Where Temple's bound loses for ¹A₁, ³B₂ and ¹B₂ in LiHe₂⁵⁺ (isosceles triangle with apex angle 120°, R = 1 bohr)

Two electrons move in the continuum around fixed nuclei: He(1) and He(2) are each a distance R from Li, at an angle of 120°, where R = 1. In atomic units Ĥ = h₁ + h₂ + 1/r₁₂, with h = −∇²/2 − 2/r_He(1) − 3/r_Li − 2/r_He(2). Energies omit the nuclear repulsion, 2·6/1 + 4/1.732 ≈ 14.309. The point group is C2v, with He(1) at (0, 0.87, −0.21), Li at (0, 0, 0.29) and He(2) at (0, −0.87, −0.21). In each of the sectors ¹A₁ (totally symmetric), ³B₂ (transforming like y) and ¹B₂, the levels are E₀ ≤ E₁ ≤ …, with each multiplet counted once. How is a trial function's residual spread over kinetic energy, and what does weighting it gain?

Bounds are rounded outwards (lower ones and ρ down, upper ones up), and gaps and percentages come from the printed numbers. Gaps, w and w·m are rounded up, and shares of ‖r‖² down.

Certified lower bounds on the levels of h include −8.625 (1a₁), −5.728 (1b₂), −5.111 (2a₁), −3.670 (3a₁), −2.804 (2b₂) and −2.450 (3b₂). Their sums bound the levels of Ĥ, as the repulsion is positive. Bazley's projection, 1/r₁₂ ≥ (Q r₁₂ Q)⁻¹ with Q spanned by the pairs of 42 orbitals, restores part of it:

sector | some low configurations without repulsion | Bazley's E₀ ≥ | Bazley's E₁ ≥
¹A₁ | (1a₁)² −17.250, 1a₁ 2a₁ −13.736, 1a₁ 3a₁ −12.295 | −15.676 | −12.562
³B₂ | 1a₁ 1b₂ −14.353, 1a₁ 2b₂ −11.429, 1a₁ 3b₂ −11.075 | −13.475 | −10.743
¹B₂ | 1a₁ 1b₂ −14.353, 1a₁ 2b₂ −11.429, 1a₁ 3b₂ −11.075 | −13.245 | −10.726

For a normalized ψ of K symmetrized correlated Gaussians, λ = ⟨Ĥ⟩ is an upper bound and r = (Ĥ − λ)ψ is the residual. If λ < ρ ≤ E₁, then (Ĥ − E₀)(Ĥ − ρ) ≥ 0, which gives Temple's E₀ ≥ λ − ‖r‖²/(ρ − λ). Even with half its kinetic energy, h is certified to stay above −13.8. So with T the electrons' kinetic energy and any s > 0, Ĥ + c ≥ (T + s)/2 for c = 27.6 + s/2. Dividing the product by Ĥ + c discounts the residual's short wavelengths, and gives the weighted bound E₀ ≥ λ − μ(ρ + c)/(ρ − λ) for a certified μ ≥ 2⟨r|(T + s)⁻¹|r⟩. Both norms are rounded up far enough to cover the rounding of λ.

Both norms come from m(t) = ⟨r|exp(−tT)|r⟩, in which kinetic energies above about 1/t are damped: ‖r‖² = m(0), and μ must be at least 2∫exp(−st)m(t)dt over t > 0. That integrand is convex, so trapezoids overestimate it, and any μ ≥ Σ w·m will do. The weight w is exp(−st) times the lengths of the intervals beside t, with 2/s for the unbounded one. Each sector's first table has m for several bases, and that sum for the largest, all rounded up. Its second compares some smaller bases' gaps with their error, estimated by the height δ of their λ above the best one.

¹A₁ has ρ = −12.562, s = 5 and c = 30.1:

t | m, K = 16 | m, K = 64 | m, K = 256 | w | w·m
0 | 8.11 | 1.52 | 0.312 | 1.00×10⁻⁶ | 3.12×10⁻⁷
1×10⁻⁶ | not computed | not computed | 0.00943 | 5.00×10⁻⁶ | 4.72×10⁻⁸
5×10⁻⁶ | not computed | not computed | 0.00258 | 1.90×10⁻⁵ | 4.91×10⁻⁸
2×10⁻⁵ | not computed | 0.154 | 0.00108 | 9.50×10⁻⁵ | 1.03×10⁻⁷
0.0001 | 2.02 | 0.0472 | 0.000453 | 0.000480 | 2.18×10⁻⁷
0.0005 | 0.822 | 0.0139 | 0.000180 | 0.00190 | 3.42×10⁻⁷
0.002 | 0.322 | 0.00470 | 6.87×10⁻⁵ | 0.00941 | 6.47×10⁻⁷
0.01 | 0.0971 | 0.00110 | 1.73×10⁻⁵ | 0.0457 | 7.91×10⁻⁷
0.05 | 0.0246 | 0.000177 | 2.59×10⁻⁶ | 0.148 | 3.84×10⁻⁷
0.2 | 0.00343 | 1.92×10⁻⁵ | 3.01×10⁻⁷ | 0.203 | 6.12×10⁻⁸

The sum is at most 2.96×10⁻⁶. With μ = 2.96×10⁻⁶ and λ = −15.5687908 the gap is 2.96×10⁻⁶·17.538/3.0067908 ≤ 0.0000173, against Temple's 0.312/3.0067908 ≤ 0.104. So E₀ ∈ [−15.5688081, −15.5687908].

K | λ | δ | ‖r‖² | μ | Temple gap/δ | weighted gap/δ
1 | −14.667 | 0.902 | 41.7 | 1.48 | 22 | 14
2 | −15.262 | 0.307 | 37.3 | 0.554 | 45 | 12
4 | −15.467 | 0.102 | 26.1 | 0.196 | 88 | 12
8 | −15.541 | 0.0278 | 18.1 | 0.0669 | 219 | 14
16 | −15.5614 | 0.00739 | 8.11 | 0.0152 | 366 | 12

³B₂ has ρ = −10.743, s = 5 and c = 30.1:

t | m, K = 16 | m, K = 64 | m, K = 256 | w | w·m
0 | 7.87 | 1.31 | 0.259 | 1.00×10⁻⁶ | 2.59×10⁻⁷
1×10⁻⁶ | not computed | not computed | 0.0117 | 5.00×10⁻⁶ | 5.85×10⁻⁸
5×10⁻⁶ | not computed | not computed | 0.00334 | 1.90×10⁻⁵ | 6.35×10⁻⁸
2×10⁻⁵ | not computed | 0.121 | 0.00127 | 9.50×10⁻⁵ | 1.21×10⁻⁷
0.0001 | 2.68 | 0.0448 | 0.000491 | 0.000480 | 2.36×10⁻⁷
0.0005 | 0.816 | 0.0143 | 0.000201 | 0.00190 | 3.82×10⁻⁷
0.002 | 0.322 | 0.00492 | 7.72×10⁻⁵ | 0.00941 | 7.27×10⁻⁷
0.01 | 0.111 | 0.00145 | 1.82×10⁻⁵ | 0.0457 | 8.32×10⁻⁷
0.05 | 0.0204 | 0.000226 | 2.51×10⁻⁶ | 0.148 | 3.72×10⁻⁷
0.2 | 0.00271 | 2.37×10⁻⁵ | 2.89×10⁻⁷ | 0.203 | 5.87×10⁻⁸

The sum is at most 3.11×10⁻⁶. With μ = 3.11×10⁻⁶ and λ = −13.4578195 the gap is 3.11×10⁻⁶·19.357/2.7148195 ≤ 0.0000222, against Temple's 0.259/2.7148195 ≤ 0.0955. So E₀ ∈ [−13.4578417, −13.4578195].

K | λ | δ | ‖r‖² | μ | Temple gap/δ | weighted gap/δ
1 | −12.513 | 0.945 | 27.6 | 1.30 | 17 | 15
2 | −13.016 | 0.442 | 29.1 | 0.701 | 29 | 14
4 | −13.320 | 0.138 | 21.7 | 0.241 | 61 | 13
8 | −13.422 | 0.0358 | 13.7 | 0.0706 | 143 | 14
32 | −13.4568 | 0.00102 | 3.77 | 0.00254 | 1362 | 18

¹B₂ has ρ = −10.726, s = 5 and c = 30.1:

t | m, K = 16 | m, K = 64 | m, K = 256 | w | w·m
0 | 8.00 | 1.73 | 0.282 | 1.00×10⁻⁶ | 2.82×10⁻⁷
1×10⁻⁶ | not computed | not computed | 0.0142 | 5.00×10⁻⁶ | 7.10×10⁻⁸
5×10⁻⁶ | not computed | not computed | 0.00479 | 1.90×10⁻⁵ | 9.11×10⁻⁸
2×10⁻⁵ | not computed | 0.179 | 0.00197 | 9.50×10⁻⁵ | 1.88×10⁻⁷
0.0001 | 2.64 | 0.0646 | 0.000777 | 0.000480 | 3.73×10⁻⁷
0.0005 | 0.959 | 0.0240 | 0.000288 | 0.00190 | 5.48×10⁻⁷
0.002 | 0.386 | 0.00784 | 0.000115 | 0.00941 | 1.09×10⁻⁶
0.01 | 0.119 | 0.00192 | 2.79×10⁻⁵ | 0.0457 | 1.28×10⁻⁶
0.05 | 0.0221 | 0.000324 | 3.54×10⁻⁶ | 0.148 | 5.24×10⁻⁷
0.2 | 0.00247 | 4.01×10⁻⁵ | 3.08×10⁻⁷ | 0.203 | 6.26×10⁻⁸

The sum is at most 4.51×10⁻⁶. With μ = 4.51×10⁻⁶ and λ = −13.1962353 the gap is 4.51×10⁻⁶·19.374/2.4702353 ≤ 0.0000354, against Temple's 0.282/2.4702353 ≤ 0.115. So E₀ ∈ [−13.1962707, −13.1962353].

K | λ | δ | ‖r‖² | μ | Temple gap/δ | weighted gap/δ
2 | −12.762 | 0.434 | 31.0 | 0.689 | 35 | 15
4 | −13.067 | 0.129 | 22.6 | 0.228 | 75 | 15
8 | −13.161 | 0.0352 | 14.4 | 0.0708 | 168 | 16
32 | −13.1950 | 0.00124 | 4.43 | 0.00310 | 1447 | 20
64 | −13.19610 | 0.000135 | 1.73 | 0.000347 | 5188 | 20

At most 2.72 m(t) of ‖r‖² can lie at kinetic energies T < 1/t, so the rest lies higher. That share is shown for the largest basis, using a lower bound on its ‖r‖². The table also gives the factors by which the error and the two norms fall as K grows, and the enclosure's width relative to the ionization energy (the ion's ground energy, from a separate trial function, less this level's upper bound: −8.621 + 15.568 = 6.947 for ¹A₁, −8.621 + 13.457 = 4.836 for ³B₂, −8.621 + 13.196 = 4.575 for ¹B₂).

sector | share of ‖r‖² | K | δ falls by | μ by | ‖r‖² by | width | seconds for the largest basis
¹A₁ | 1 − 2.72·0.00943/0.311 ≥ 91% at T > 1000000 | 4 → 16 | 14 | 13 | 3.2 | 0.00025% | 69
³B₂ | 1 − 2.72·0.0117/0.258 ≥ 87% at T > 1000000 | 4 → 32 | 135 | 95 | 5.8 | 0.00046% | 76
¹B₂ | 1 − 2.72·0.0142/0.281 ≥ 86% at T > 1000000 | 8 → 64 | 261 | 204 | 8.3 | 0.00077% | 72